H₄³⁺ as a centred triangle: a two-sided bound from Temple's inequality, with the next level bounded by Sturmians

An electron moves around these fixed nuclei, with positions (x, y, z) in bohr:
  1: charge 1 at (0, 0, 0)
  2: charge 1 at (1.8, 0, 0)
  3: charge 1 at (−0.9, 1.56, 0)
  4: charge 1 at (−0.9, −1.56, 0)
E is the ground-state energy. In atomic units, without the constant repulsion between the nuclei, H = −∇²/2 + V, where V is the sum over the nuclei of −(charge)/(distance from the nucleus). Write Δ for ∇².
A variational calculation with many Gaussians gives E ≈ −2.1454 (computed). It guides the search, but the proof does not rely on it. The task is to bound E from both sides, without a basis set. Proved bounds are rounded outwards at each step, and the window comes from the printed bounds.

Let E₁ be the next level among states that are even in y and z, as the lowest one is. On these states (H − E)(H − E₁) ≥ 0, as no level lies between. For a trial state with mean ⟨H⟩ < E₁ and variance σ² = ⟨H²⟩ − ⟨H⟩², that gives
  ⟨H⟩ − σ²/(E₁ − ⟨H⟩) ≤ E ≤ ⟨H⟩ (Temple's inequality).
E₁ may be replaced by a proved lower bound that is still above ⟨H⟩, but not by a variational estimate, which is too high. So first bound E₁ from below.

Let T = (k² − ∇²)/2. By the Birman–Schwinger principle, H has as many levels below −k²/2 as −kT⁻¹V has eigenvalues above k. For one nucleus of charge Z, that operator's eigenvalues are Z/n, and its eigenfunctions are the Sturmians of shell n, which are hydrogen-like orbitals that all have the exponent k. Keep the shells n ≤ N on each nucleus, and raise its other eigenvalues to Z/(N + 1). In the inner product ⟨f|T|g⟩, that gives
  −kT⁻¹V ≤ C + F,
where the number C is the sum of Z/(N + 1) over the nuclei, and F is the sum of Z(1/n − 1/(N + 1)) times the projection on each shell that is kept. F has finite rank, so its eigenvalues are those of a small matrix of the Sturmians' overlaps. These are polynomials times exponentials, such as (1 + kR) exp(−kR) for two 1s Sturmians a distance R apart. If C plus F's second largest eigenvalue on these states is at most k, then E₁ ≥ −k²/2. Each step tries one more shell on each group of nuclei, up to N = 3, and keeps the best if it gains enough. Here are the smallest such k, rounded up, as shells are added, where N is listed for the groups of nuclei {1} and {2, 3, 4}:
  N | size of the matrix | C | k | F's two largest eigenvalues | −k²/2, rounded down
  1, 1 | 3 | 2.000 | 2.5 | 0.555, 0.498 | −3.13
  2, 1 | 5 | 1.833 | 2.35 | 0.699, 0.514 | −2.77
  1, 2 | 8 | 1.500 | 2.17 | 0.743, 0.661 | −2.36 (kept)
  2, 2 | 10 | 1.333 | 2.03 | 0.890, 0.687 | −2.07
  1, 3 | 18 | 1.250 | 2 | 0.933, 0.749 | −2.00 (kept)
  2, 3 | 20 | 1.083 | 1.88 | 1.125, 0.789 | −1.77 (kept)
  3, 3 | 24 | 1.000 | 1.85 | 1.219, 0.846 | −1.72 (kept)
At k = 1.85, the condition was verified in interval arithmetic, which proves E₁ ≥ −1.72.

Terms that are alike share a coefficient, and are written as sums:
  Σ is over all the nuclei
  Σ_A is over nucleus 1
  Σ_B is over nuclei 2, 3 and 4
  Σ_K is over the pairs (1, 2), (1, 3) and (1, 4), 1.8 apart
Inside a sum, a is the electron's distance from the first nucleus and b from the second. So |∇a| = 1 and Δa = 2/a, and c = ∇a·∇b is the cosine of the angle between the directions to the two nuclei. Also r² = x² + y² + z².

Now take ψ = P, with P a combination of Slater-like functions, so that Hψ = VP − ΔP/2. The variance is the mean square of Hψ/ψ − ⟨H⟩, the deviation of the local energy. The tables of regions show where that is large, but do not steer the search. Each round scans a fixed list of functions, with exponents and constants sized from the variational calculation, skipping any that are nearly combinations of those in use. Of the candidates that do not raise ⟨H⟩ too far, it keeps the one that gives the least σ². The others shown are sampled afterwards, favouring a low σ² or ⟨H⟩ but leaving out near-ties with the one kept. These rounds are only computed, and the last state is then treated rigorously.

Using the computed E, draw an exponent at random near 0.9√(−2E), and round it. Start with equal orbitals on all the nuclei, P = Σ(exp(−2a)).
Then ⟨H⟩ ≈ −1.781 and σ² ≈ 2.8. Temple's correction is about 2.8/0.061 ≈ 46.

Round 1. The variance comes from these regions:
  region | probability | share of σ² | mean deviation there
  within 0.5 of nucleus 1 | 8% | 16% | 0.9
  within 0.5 of nucleus 2, 3 or 4 | 19% | 70% | 1.9
  in between | 72% | 14% | −0.6
  over 2 from every nucleus | 1% | under 0.5% | −0.7
Some of the candidates have these Laplacians:
  f = Σ_B(exp(−6a)), Δf = Σ_B((36 − 12/a) exp(−6a)).
  f = exp(−2√(3 + r²)), Δf = (4r²/(3 + r²) + 2r²/((3 + r²)√(3 + r²)) − 6/√(3 + r²)) exp(−2√(3 + r²)).
  f = Σ_K((a + b)² exp(−a − b)), Δf = Σ_K((4(a + b)/a − 2(a + b)²/a + 4(a + b)/b − 2(a + b)²/b + 4(1 + c) − 8(1 + c)(a + b) + 2(1 + c)(a + b)²) exp(−a − b)).
  f = Σ_K((a + b) exp(−a − b)), Δf = Σ_K((2/a + 2/b − 8 − 2a/b − 2b/a + 2a + 2b − 4c + 2ac + 2bc) exp(−a − b)).
  f = Σ_A(a² exp(−2a)), Δf = Σ_A((6 − 12a + 4a²) exp(−2a)).
  f = Σ_K(exp(−a − b)/(a + b)), Δf = Σ_K((−2/(a(a + b)) − 2/(b(a + b)) + 2(1 + c)/(a + b) − 2/(a(a + b)²) − 2/(b(a + b)²) + 4(1 + c)/(a + b)² + 4(1 + c)/(a + b)³) exp(−a − b)).
With the coefficients that minimize σ² for each of the 62 candidates, the results include:
  function | its coefficient | ⟨H⟩ | σ²
  Σ_B(exp(−6a)) | −0.26 | −1.847 | 1.40
  exp(−2√(3 + r²)) | 54 | −2.133 | 0.131
  Σ_K((a + b)² exp(−a − b)) | 0.57 | −2.035 | 0.158
  Σ_K((a + b) exp(−a − b)) | 2.8 | −2.123 | 0.0458
  Σ_A(a² exp(−2a)) | 4.1 | −1.995 | 0.355
  Σ_K(exp(−a − b)/(a + b)) | −1200 | −1.969 | 1.04
Keep Σ_K((a + b) exp(−a − b)). Rounded, P = Σ(exp(−2a)) + 3 Σ_K((a + b) exp(−a − b)).
Then ⟨H⟩ ≈ −2.12 and σ² ≈ 0.046. Temple's correction is about 0.046/0.40 ≈ 0.12.

Round 2. The variance comes from these regions:
  region | probability | share of σ² | mean deviation there
  within 0.5 of nucleus 1 | 6% | 48% | −0.5
  within 0.5 of nucleus 2, 3 or 4 | 6% | 13% | 0.09
  in between | 84% | 37% | 0.02
  over 2 from every nucleus | 4% | 2% | 0.16
Some of the candidates have these Laplacians:
  f = z² exp(−3√(1 + r²)), Δf = (2 + 9r²z²/(1 + r²) + 3r²z²/((1 + r²)√(1 + r²)) − 21z²/√(1 + r²)) exp(−3√(1 + r²)).
  f = Σ_K(a exp(−2b)), Δf = Σ_K((2/a − 4a/b + 4a − 4c) exp(−2b)).
  f = Σ_B(exp(−2a)/(1 + a)), Δf = Σ_B((−4/(a(1 + a)) + 4/(1 + a) − 2/(a(1 + a)²) + 4/(1 + a)² + 2/(1 + a)³) exp(−2a)).
  f = Σ_K(exp(−a − b)), Δf = Σ_K((−2/a − 2/b + 2 + 2c) exp(−a − b)).
  f = Σ_B(a² exp(−2a)), Δf = Σ_B((6 − 12a + 4a²) exp(−2a)).
  f = Σ_K(exp(−a − 2b)), Δf = Σ_K((−2/a − 4/b + 5 + 4c) exp(−a − 2b)).
With the coefficients that minimize σ² for each of the 61 candidates, the results include:
  function | its coefficient | ⟨H⟩ | σ²
  z² exp(−3√(1 + r²)) | −9.1 | −2.1241 | 0.0404
  Σ_K(a exp(−2b)) | −0.32 | −2.1399 | 0.0121
  Σ_B(exp(−2a)/(1 + a)) | −0.33 | −2.1270 | 0.0282
  Σ_K(exp(−a − b)) | 8.6 | −2.1418 | 0.00992
  Σ_B(a² exp(−2a)) | −0.28 | −2.1279 | 0.0440
  Σ_K(exp(−a − 2b)) | no gain (meaning under about 1%)
Keep Σ_K(exp(−a − b)). Rounded, P = Σ(exp(−2a)) + 3 Σ_K((a + b) exp(−a − b)) + 9 Σ_K(exp(−a − b)).
Then ⟨H⟩ ≈ −2.142 and σ² ≈ 0.010. Temple's correction is about 0.010/0.42 ≈ 0.024.

Round 3. The variance comes from these regions:
  region | probability | share of σ² | mean deviation there
  within 0.5 of nucleus 1 | 8% | 55% | −0.20
  within 0.5 of nucleus 2, 3 or 4 | 5% | 9% | 0.11
  in between | 84% | 36% | 0.01
  over 2 from every nucleus | 3% | under 0.5% | 0.023
Some of the candidates have these Laplacians:
  f = Σ_B(a² exp(−6a)), Δf = Σ_B((6 − 36a + 36a²) exp(−6a)).
  f = Σ_A(exp(−2a)), Δf = Σ_A((4 − 4/a) exp(−2a)).
  f = Σ_K((a − b)² exp(−a − b)), Δf = Σ_K((4(a − b)/a − 2(a − b)²/a − 4(a − b)/b − 2(a − b)²/b + 4(1 − c) + 2(1 + c)(a − b)²) exp(−a − b)).
  f = Σ_K(exp(−0.4a − 1.6b)), Δf = Σ_K((−0.8/a − 3.2/b + 0.16(17 + 8c)) exp(−0.4a − 1.6b)).
With the coefficients that minimize σ² for each of the 60 candidates, the results include:
  function | its coefficient | ⟨H⟩ | σ²
  Σ_B(a² exp(−6a)) | 0.75 | −2.14157 | 0.00981
  Σ_A(exp(−2a)) | 1.2 | −2.14398 | 0.00271
  Σ_K((a − b)² exp(−a − b)) | 2.0 | −2.14407 | 0.00212
  Σ_K(exp(−0.4a − 1.6b)) | −1.4 | −2.14495 | 0.00156
Keep Σ_K(exp(−0.4a − 1.6b)). Rounded, P = Σ(exp(−2a)) + 1.9 Σ_K((a + b) exp(−a − b)) + 5.4 Σ_K(exp(−a − b)) − 1.4 Σ_K(exp(−0.4a − 1.6b)).
Then ⟨H⟩ ≈ −2.1449 and σ² ≈ 0.0016. Temple's correction is about 0.0016/0.42 ≈ 0.0038.

Round 4. The variance comes from these regions:
  region | probability | share of σ² | mean deviation there
  within 0.5 of nucleus 1 | 9% | 17% | −0.04
  within 0.5 of nucleus 2, 3 or 4 | 4% | 20% | −0.06
  in between | 84% | 58% | 0.006
  over 2 from every nucleus | 3% | 5% | 0.05
Some of the candidates have these Laplacians:
  f = Σ_K(exp(−2b)/(1 + a)), Δf = Σ_K((−4/(b(1 + a)) + 4/(1 + a) − 2/(a(1 + a)²) + 4c/(1 + a)² + 2/(1 + a)³) exp(−2b)).
  f = r² exp(−2√(1 + r²)), Δf = (6 + 4r⁴/(1 + r²) + 2r⁴/((1 + r²)√(1 + r²)) − 14r²/√(1 + r²)) exp(−2√(1 + r²)).
  f = Σ_A(a³ exp(−2a)), Δf = Σ_A((12a − 16a² + 4a³) exp(−2a)).
  f = Σ_B(exp(−2a)), Δf = Σ_B((4 − 4/a) exp(−2a)).
  f = Σ_B(exp(−2a)/(3 + a)), Δf = Σ_B((−4/(a(3 + a)) + 4/(3 + a) − 2/(a(3 + a)²) + 4/(3 + a)² + 2/(3 + a)³) exp(−2a)).
  f = Σ_K(ab exp(−a − b)), Δf = Σ_K((2a/b + 2b/a − 4a − 4b + 2c + 2ab − 2ac − 2bc + 2abc) exp(−a − b)).
  f = exp(−2√(1 + r²)), Δf = (4r²/(1 + r²) + 2r²/((1 + r²)√(1 + r²)) − 6/√(1 + r²)) exp(−2√(1 + r²)).
With the coefficients that minimize σ² for each of the 59 candidates, the results include:
  function | its coefficient | ⟨H⟩ | σ²
  Σ_K(exp(−2b)/(1 + a)) | 0.30 | −2.14501 | 0.00153
  r² exp(−2√(1 + r²)) | −0.70 | −2.14516 | 0.00106
  Σ_A(a³ exp(−2a)) | −0.19 | −2.14523 | 0.00108
  Σ_B(exp(−2a)) | no gain
  Σ_B(exp(−2a)/(3 + a)) | no gain
  Σ_K(ab exp(−a − b)) | −0.61 | −2.14516 | 8.91×10⁻⁴
  exp(−2√(1 + r²)) | 1.3 | −2.14526 | 0.00109
Keep Σ_K(ab exp(−a − b)). Rounded, P = Σ(exp(−2a)) + 3 Σ_K((a + b) exp(−a − b)) + 5.4 Σ_K(exp(−a − b)) − 1.3 Σ_K(exp(−0.4a − 1.6b)) − 0.6 Σ_K(ab exp(−a − b)).
Then ⟨H⟩ ≈ −2.1451 and σ² ≈ 9.0×10⁻⁴. Temple's correction is about 9.0×10⁻⁴/0.43 ≈ 0.0021.

Round 5. The variance comes from these regions:
  region | probability | share of σ² | mean deviation there
  within 0.5 of nucleus 1 | 9% | 12% | −0.019
  within 0.5 of nucleus 2, 3 or 4 | 5% | 18% | −0.01
  in between | 84% | 65% | 0.004
  over 2 from every nucleus | 2% | 5% | −0.039
Some of the candidates have these Laplacians:
  f = exp(−3√(3 + r²)), Δf = (9r²/(3 + r²) + 3r²/((3 + r²)√(3 + r²)) − 9/√(3 + r²)) exp(−3√(3 + r²)).
  f = Σ_A(exp(−6a)), Δf = Σ_A((36 − 12/a) exp(−6a)).
  f = Σ_K(exp(−1.6a − 0.4b)), Δf = Σ_K((−3.2/a − 0.8/b + 0.16(17 + 8c)) exp(−1.6a − 0.4b)).
  f = Σ_B(a² exp(−3a)), Δf = Σ_B((6 − 18a + 9a²) exp(−3a)).
With the coefficients that minimize σ² for each of the 56 candidates, the results include:
  function | its coefficient | ⟨H⟩ | σ²
  exp(−3√(3 + r²)) | 20 | −2.14528 | 7.14×10⁻⁴
  exp(−2√(1 + r²)) | 1.1 | −2.14530 | 6.65×10⁻⁴
  exp(−2√(3 + r²)) | 5.3 | −2.14530 | 6.99×10⁻⁴
  Σ_K(exp(−a − 2b)) | 2.0 | −2.14532 | 5.29×10⁻⁴
  Σ_A(exp(−6a)) | −0.040 | −2.14524 | 7.73×10⁻⁴
  Σ_K(exp(−1.6a − 0.4b)) | 0.14 | −2.14514 | 8.80×10⁻⁴
  Σ_B(a² exp(−3a)) | −0.39 | −2.14534 | 5.72×10⁻⁴
Keep Σ_K(exp(−a − 2b)). Rounded, P = Σ(exp(−2a)) + 3.8 Σ_K((a + b) exp(−a − b)) + 4.4 Σ_K(exp(−a − b)) − 2.1 Σ_K(exp(−0.4a − 1.6b)) − 0.9 Σ_K(ab exp(−a − b)) + 2 Σ_K(exp(−a − 2b)).
Then ⟨H⟩ ≈ −2.1453 and σ² ≈ 5.3×10⁻⁴. Temple's correction is about 5.3×10⁻⁴/0.43 ≈ 0.0012.

Round 6. The variance comes from these regions:
  region | probability | share of σ² | mean deviation there
  within 0.5 of nucleus 1 | 9% | 8% | −0.018
  within 0.5 of nucleus 2, 3 or 4 | 4% | 29% | −0.04
  in between | 84% | 51% | 0.005
  over 2 from every nucleus | 3% | 12% | −0.05
Some of the candidates have these Laplacians:
  f = Σ_B(a exp(−3a)), Δf = Σ_B((2/a − 12 + 9a) exp(−3a)).
  f = z² exp(−3√(3 + r²)), Δf = (2 + 9r²z²/(3 + r²) + 3r²z²/((3 + r²)√(3 + r²)) − 21z²/√(3 + r²)) exp(−3√(3 + r²)).
  f = Σ_B(a exp(−6a)), Δf = Σ_B((2/a − 24 + 36a) exp(−6a)).
With the coefficients that minimize σ² for each of the 55 candidates, the results include:
  function | its coefficient | ⟨H⟩ | σ²
  Σ_B(a exp(−3a)) | 0.21 | −2.14537 | 2.55×10⁻⁴
  Σ_B(exp(−2a)/(3 + a)) | −0.37 | −2.14532 | 4.82×10⁻⁴
  z² exp(−3√(3 + r²)) | 7.1 | −2.14532 | 4.93×10⁻⁴
  Σ_B(a exp(−6a)) | 0.14 | −2.14535 | 3.74×10⁻⁴
  Σ_K((a − b)² exp(−a − b)) | 0.23 | −2.14534 | 4.02×10⁻⁴
Keep Σ_B(a exp(−3a)). Rounded, P = Σ(exp(−2a)) + 3.7 Σ_K((a + b) exp(−a − b)) + 3 Σ_K(exp(−a − b)) − 2.56 Σ_K(exp(−0.4a − 1.6b)) − 0.84 Σ_K(ab exp(−a − b)) + 3.4 Σ_K(exp(−a − 2b)) + 0.2 Σ_B(a exp(−3a)).
Then ⟨H⟩ ≈ −2.14537 and σ² ≈ 2.6×10⁻⁴. Temple's correction is about 2.6×10⁻⁴/0.43 ≈ 6.0×10⁻⁴.
One more round finds a smaller σ², but it is below the search's preset floor on σ², so that state is not kept, and the search stops.

For the last state kept, integration with interval arithmetic on boxes, with separate bounds at the nuclei and far away, gives −2.145422 ≤ ⟨H⟩ ≤ −2.145322 and σ² ≤ 2.58×10⁻⁴. Temple's correction is at most 2.58×10⁻⁴/0.425 ≤ 6.08×10⁻⁴, which proves −2.146030 ≤ E ≤ −2.145322, a window of 7.1×10⁻⁴.